Weighted clusters for the spin-1/2 XY model on the anisotropic kagome lattice, J = (1, 0.4), Δ = 0

Spins 1/2 sit on the infinite anisotropic kagome lattice. Its 2D cell has three sites (A, B1, B2), and B1(0,1) is B1 shifted by (0,1) cells. Each cell's six bonds form two symmetry classes:
class 1, J₁ = 1: A–B1, A–B1(0,1), A–B2, A–B2(−1,1) (making a connected net)
class 2, J₂ = 0.4: B1–B2, B1–B2(−1,0) (making chains)
H = Σ J (SˣᵢSˣⱼ + SʸᵢSʸⱼ + Δ SᶻᵢSᶻⱼ) counts each bond once, with Δ = 0 and ħ = 1. Bound the ground-state energy per site, e.

Bounds are rounded outwards (lower ones down, upper ones up). Unless stated otherwise, gaps and percentages come from the printed numbers.

Let t₁, t₂ be the means of ⟨SˣSˣ + SʸSʸ⟩ over each class and z₁, z₂ those of ⟨SᶻSᶻ⟩ over each class. Then e = (4/3)t₁ + (4/15)t₂. One bond splits by its total Sᶻ, with levels −0.5, 0.5, 0 in class 1; −0.2, 0.2, 0 in class 2. Term by term, e ≥ −(4/3) × 0.5 − (2/3) × 0.2 = −0.8000.

Any state bounds e from above. These repeat a unit along the given cell vectors, perhaps with commuting or disjoint gates on top, so that interval arithmetic can evaluate them on the infinite lattice.
optimized unit | repeated by | e ≤
three unentangled spins | (1,0) (0,1) | −0.2666
three spins with 6 commuting gates exp(−iθSᶻSᶻ), one a bond, in local axes | (1,0) (0,1) | −0.3114
one 15-site cluster | (2,−3) (1,1) | −0.3056
one 15-site cluster joined by three 4-site gates | (2,−3) (1,1) | −0.3167

For Anderson's cluster bound, spread one cell's total couplings, 4 for t₁, 0.8 for t₂, 0 for z₁ and 0 for z₂, over the matching terms in a cluster, to make an operator W. Averaged over its symmetry copies, ⟨W⟩ = 3e in the ground state, so e ≥ λ/3 for its lowest eigenvalue λ. The weights can be tuned, and other terms added with weights that cancel over equivalent places, since neither changes that average. These are six of 50 clusters tried with tuned weights, each the best trade-off of bound and simplicity in its size range, except V, picked as a weaker contrast:
I, A with its four neighbours: A, B1, B2, B1(0,1), B2(−1,1)
II, a triangle with four of its six neighbours: A, B1, B2, B1(0,1), B2(−1,1), B1(1,0), B2(−1,0)
III, B1 with its four neighbours and four further sites: B1, A, A(0,−1), B2, B2(−1,0), B2(0,−1), B2(−1,1), B1(0,1), B1(0,−1)
IV, B1 with its four neighbours and six further sites: B1, A, A(0,−1), B2, B2(−1,0), B2(0,−1), B2(−1,1), B1(0,1), B1(0,−1), A(−1,0), A(1,−1)
V, a hexagon with its six neighbours: A, B2, B1(1,0), A(1,0), B2(0,1), B1(0,1), A(0,1), A(1,−1), B1, B2(1,0), B1(1,1), B2(−1,1)
VI, a triangle with its six neighbours and five further sites: A, B1, B2, A(0,−1), A(1,−1), B2(0,−1), B1(1,−1), A(1,−2), B1(1,0), B2(−1,0), B1(0,1), B2(−1,1), B1(0,−1), B2(1,−1)

The table has certified lower bounds on e, with the number of free weights in brackets. The gap is from a row's best bound to the best trial state's energy, relative to that energy's magnitude, 0.3167.
cluster | sites | bonds by class | equal weights | tuned weights | added pair terms | added four-site terms | gap | seconds
I | 5 | 4+2 | −0.3358 | none free | none free | none free | 6.0% | <0.1
II | 7 | 4+4 | −0.4070 | −0.3319 (6) | none free | −0.3319 (17) | 4.8% | 0.2
III | 9 | 8+4 | −0.3315 | −0.3276 (8) | −0.3269 (12) | not run | 3.2% | 0.2
IV | 11 | 10+4 | −0.3656 | −0.3269 (10) | −0.3257 (26) | not run | 2.8% | 1
V | 12 | 12+6 | −0.3459 | −0.3286 (6) | −0.3282 (10) | not run | 3.6% | 1
VI | 14 | 14+7 | −0.3353 | −0.3252 (20) | −0.3242 (58) | not run | 2.4% | 26
On VI, tuned weights close 54% of the gap from −0.3353 and added pair terms 5.4%. The 11 sites of IV beat the 12 of V by 0.0025.

Number the sites of III from 1 to 9. Each row's terms share its weight evenly.
for | terms | equal weight | mean in a ground state of that W | tuned weight
t₁ | 1–2, 1–3 | 1 | −0.267 | 1.6
t₁ | 2–4, 3–5 | 1 | −0.301 | 0.4
t₁ | 2–7, 3–6 | 1 | −0.308 | 1
t₁ | 2–8, 3–9 | 1 | −0.308 | 1
t₂ | 1–4, 1–5 | 0.4 | 0.221 | 0.2
t₂ | 6–9, 7–8 | 0.4 | 0.254 | 0.6
z₁ | 1–2, 1–3 | 0 | −0.053 | −0.4
z₁ | 2–4, 3–5 | 0 | −0.060 | 0.6
z₁ | 2–7, 3–6 | 0 | −0.069 | −0.1
z₁ | 2–8, 3–9 | 0 | −0.069 | −0.1
z₂ | 1–4, 1–5 | 0 | 0.006 | −0.1
z₂ | 6–9, 7–8 | 0 | −0.004 | 0.1
Equal weights let t₁ be −0.308 on 2–7 but −0.267 on the equivalent 1–2. Tuning gives these two terms the weights 0.50 and 0.80, and both means become −0.291 in a mixture of the tuned W's lowest states. For total Sᶻ = 1/2, 3/2, 5/2, 7/2, 9/2, W's lowest levels are −0.9830, −0.9654, −0.9171, −0.5699, 0.0000. With these rounded weights, interval Cholesky factorization proves W ≥ −0.9831, so e ≥ −0.3277. The table's −0.3276 comes from a separate certificate, with the weights tuned to seven decimals.

That optimum still tells apart operators that the lattice makes equivalent. Added terms equalize the sets (a), (b) and (c) in turn, each the best of up to four tried, using three of the four further free weights.
set | added terms | mean just before its turn | weight
(a) | SˣSˣ + SʸSʸ on 1–8, 1–9 | 0.262 | −0.171
(a) | SˣSˣ + SʸSʸ on 4–7, 5–6 | 0.272 | 0.171
(b) | SˣSˣ + SʸSʸ on 1–6, 1–7 | 0.263 | −0.129
(b) | SˣSˣ + SʸSʸ on 4–8, 5–9 | 0.277 | 0.129
(c) | Sᶻ₁Sᶻ₈, Sᶻ₁Sᶻ₉ | −0.032 | −0.047
(c) | Sᶻ₅Sᶻ₆, Sᶻ₄Sᶻ₇ | −0.024 | 0.047
The twelve earlier weights are now 1.372, 1.004, 0.793, 0.831, 0.324, 0.476, −0.039, −0.144, 0.125, 0.058, −0.129, 0.129. With this rounding, W ≥ −0.9811, so e ≥ −0.3271, a gain of 0.0006. With unrounded weights, the three steps bring 29%, 57% and 14% of the gain. The table's −0.3269 comes from a separate certificate, with all twelve free weights tuned to seven decimals.

The best lower bound is the table's entry for VI with added pair terms, whose certificate isn't printed. So −0.3242 ≤ e ≤ −0.3167, which is 0.0501 to 0.0576 below the unentangled state's −0.2666. Diagonalizing 12 sites with periods (2,0) (1,−2) gives an uncertified −0.3276, which the lower bound rules out for the infinite lattice.
uncertified mean | optimum of cluster VI | best trial state | difference × coefficient in e
t₁ | −0.2860 | −0.2792 | 0.0091
t₂ | 0.2143 | 0.2085 | −0.0015
z₁ | −0.0623 | −0.0623 | 0.0000
z₂ | 0.0083 | 0.0152 | 0.0000
The last column adds up to 0.0076, which differs from cluster VI's gap of 0.0075 owing to rounding.

Retuning cluster IV, without added terms, at other values of Δ gives these bounds, beside its uncertified means:
Δ | e ≥ | t₁ | t₂ | z₁ | z₂
−0.6 | −0.2875 | −0.28 | 0.20 | −0.04 | 0.04
−0.4 | −0.2982 | −0.28 | 0.21 | −0.05 | 0.02
−0.2 | −0.3115 | −0.29 | 0.22 | −0.06 | 0.02
0.2 | −0.3442 | −0.29 | 0.22 | −0.07 | 0.003
0.4 | −0.3630 | −0.29 | 0.22 | −0.07 | −0.001
0.8 | −0.4048 | −0.28 | 0.22 | −0.08 | −0.004
Used as a trial state at another Δ, the original ground state has energy e + ((4/3)z₁ + (4/15)z₂)(Δ), which can't be below that row's bound. Since e ≤ −0.3167, Δ = 0.8 gives (4/3)z₁ + (4/15)z₂ ≥ (−0.4048 + 0.3167)/0.8 ≥ −0.111 and Δ = −0.6 gives (4/3)z₁ + (4/15)z₂ ≤ (−0.2875 + 0.3167)/(−0.6) ≤ −0.048.